Diamagnetism and the Landau bound combined

(a) A particle in the plane has H = Π² + V, where Π = p − A and ħ = 2m = 1. The field curl A is B = 6r + 1, and V = 2r². Enclose its lowest energy E₀ over all angular momenta.
(b) As in (a), with B = 6r + 2.
(c) As in (a), with B = 6r + 8.

Bounds are rounded outwards (lower ones down, upper ones up). Gaps and percentages come from the rounded numbers as printed.

(a) As [Π₁, Π₂] = iB, Π² − B is a square. By the diamagnetic inequality also Π² ≥ div W − W² for any radial field W, with div W = W′ + W/r. Mixing them in shares θ and 1 − θ gives H ≥ U = V + θB + (1 − θ)(div W − W²).

θ = 1 has U = 2r² + 6r + 1, and so E₀ ≥ 1.

θ = 0 with W = 4r/3 has
  U = 2r² + (8/3 − 16r²/9) = 2r²/9 + 8/3
  U − 8/3 = 2r²/9 ≥ 0
so E₀ ≥ 8/3 > 2.666.

θ = 1/2 with W = 2r + 1/2 has
  U = 2r² + (1/2)(6r + 1) + (1/2)(−4r² − 2r + 15/4 + 1/(2r)) = 2r + 19/8 + 1/(4r)
  r(U − 15/4) = 2r² − 11r/8 + 1/4 = 2(r − 11/32)² + 7/512 ≥ 0
so E₀ ≥ 15/4 = 3.75.

Upper bound. Take A azimuthal, of size 2r² + r/2. Radial states see the potential 4r⁴ + 2r³ + 9r²/4. The state ψ = e^(−a²r²/2) has ⟨rⁿ⁺²⟩/⟨rⁿ⟩ = (n + 2)/(2a²) and ⟨r⟩ = √π/(2a), and kinetic energy a². So ⟨H⟩ = a² + 8/a⁴ + 3√π/(2a³) + 9/(4a²), which has a minimum near a = 1.76, and a = 7/4 gives E₀ ≤ 49/16 + 2048/2401 + 96√π/343 + 36/49 < 5.147.

So 3.750 ≤ E₀ ≤ 5.147, a gap of 31% of ⟨Π²⟩ (4.46). Numerically (uncertified) E₀ ≈ 5.1127. On the same scale the lower bounds 1.000, 2.666 and 3.750 miss it by 92%, 55% and 31%, and the upper by 0.77%.

(b) θ = 1 has U = 2r² + 6r + 2, and so E₀ ≥ 2.

θ = 0 with W = 4r/3 has
  U = 2r² + (8/3 − 16r²/9) = 2r²/9 + 8/3
  U − 8/3 = 2r²/9 ≥ 0
so E₀ ≥ 8/3 > 2.66.

θ = 2/3 with W = 7r/3 + 1 has
  U = 2r² + (2/3)(6r + 2) + (1/3)(−49r²/9 − 14r/3 + 11/3 + 1/r) = 5r²/27 + 22r/9 + 23/9 + 1/(3r)
  r(U − 13/3) = 5r³/27 + 22r²/9 − 16r/9 + 1/3 = (64/27)(r − 3/8)² + 5r³/27 + 2r²/27 ≥ 0
so E₀ ≥ 13/3 > 4.33.

Upper bound. Take A azimuthal, of size 2r² + r. Radial states see the potential 4r⁴ + 4r³ + 3r². The state ψ = e^(−a²r²/2) has ⟨rⁿ⁺²⟩/⟨rⁿ⟩ = (n + 2)/(2a²) and ⟨r⟩ = √π/(2a), and kinetic energy a². So ⟨H⟩ = a² + 8/a⁴ + 3√π/a³ + 3/a², which has a minimum near a = 1.86, and a = 9/5 gives E₀ ≤ 81/25 + 5000/6561 + 125√π/243 + 25/27 < 5.84.

So 4.33 ≤ E₀ ≤ 5.84, a gap of 29% of ⟨Π²⟩ (5.21). Numerically (uncertified) E₀ ≈ 5.793. On the same scale the lower bounds 2.00, 2.66 and 4.33 miss it by 73%, 60% and 28%, and the upper by 0.90%.

(c) θ = 1 has U = 2r² + 6r + 8, and so E₀ ≥ 8.

θ = 0 with W = r + 1/2 has
  U = 2r² + (−r² − r + 7/4 + 1/(2r)) = r² − r + 7/4 + 1/(2r)
  r(U − 13/6) = r³ − r² − 5r/12 + 1/2 = (r − 5/6)²(r + 2/3) + 1/27 ≥ 0
so E₀ ≥ 13/6 > 2.16.

θ = 9/10 with W = 4r + 2 has
  U = 2r² + (9/10)(6r + 8) + (1/10)(−16r² − 16r + 4 + 2/r) = 2r²/5 + 19r/5 + 38/5 + 1/(5r)
  r(U − 28/3) = 2r³/5 + 19r²/5 − 26r/15 + 1/5 = (169/45)(r − 3/13)² + 2r³/5 + 2r²/45 ≥ 0
so E₀ ≥ 28/3 > 9.33.

Upper bound. Take A azimuthal, of size 2r² + 4r. Radial states see the potential 4r⁴ + 16r³ + 18r². The state ψ = e^(−a²r²/2) has ⟨rⁿ⁺²⟩/⟨rⁿ⟩ = (n + 2)/(2a²) and ⟨r⟩ = √π/(2a), and kinetic energy a². So ⟨H⟩ = a² + 8/a⁴ + 12√π/a³ + 18/a², which has a minimum near a = 2.41, and a = 5/2 gives E₀ ≤ 25/4 + 128/625 + 96√π/125 + 72/25 < 10.70.

So 9.33 ≤ E₀ ≤ 10.70, a gap of 13% of ⟨Π²⟩ (10.3). Numerically (uncertified) E₀ ≈ 10.651. On the same scale the lower bounds 8.00, 2.16 and 9.33 miss it by 26%, 82% and 13%, and the upper by 0.48%.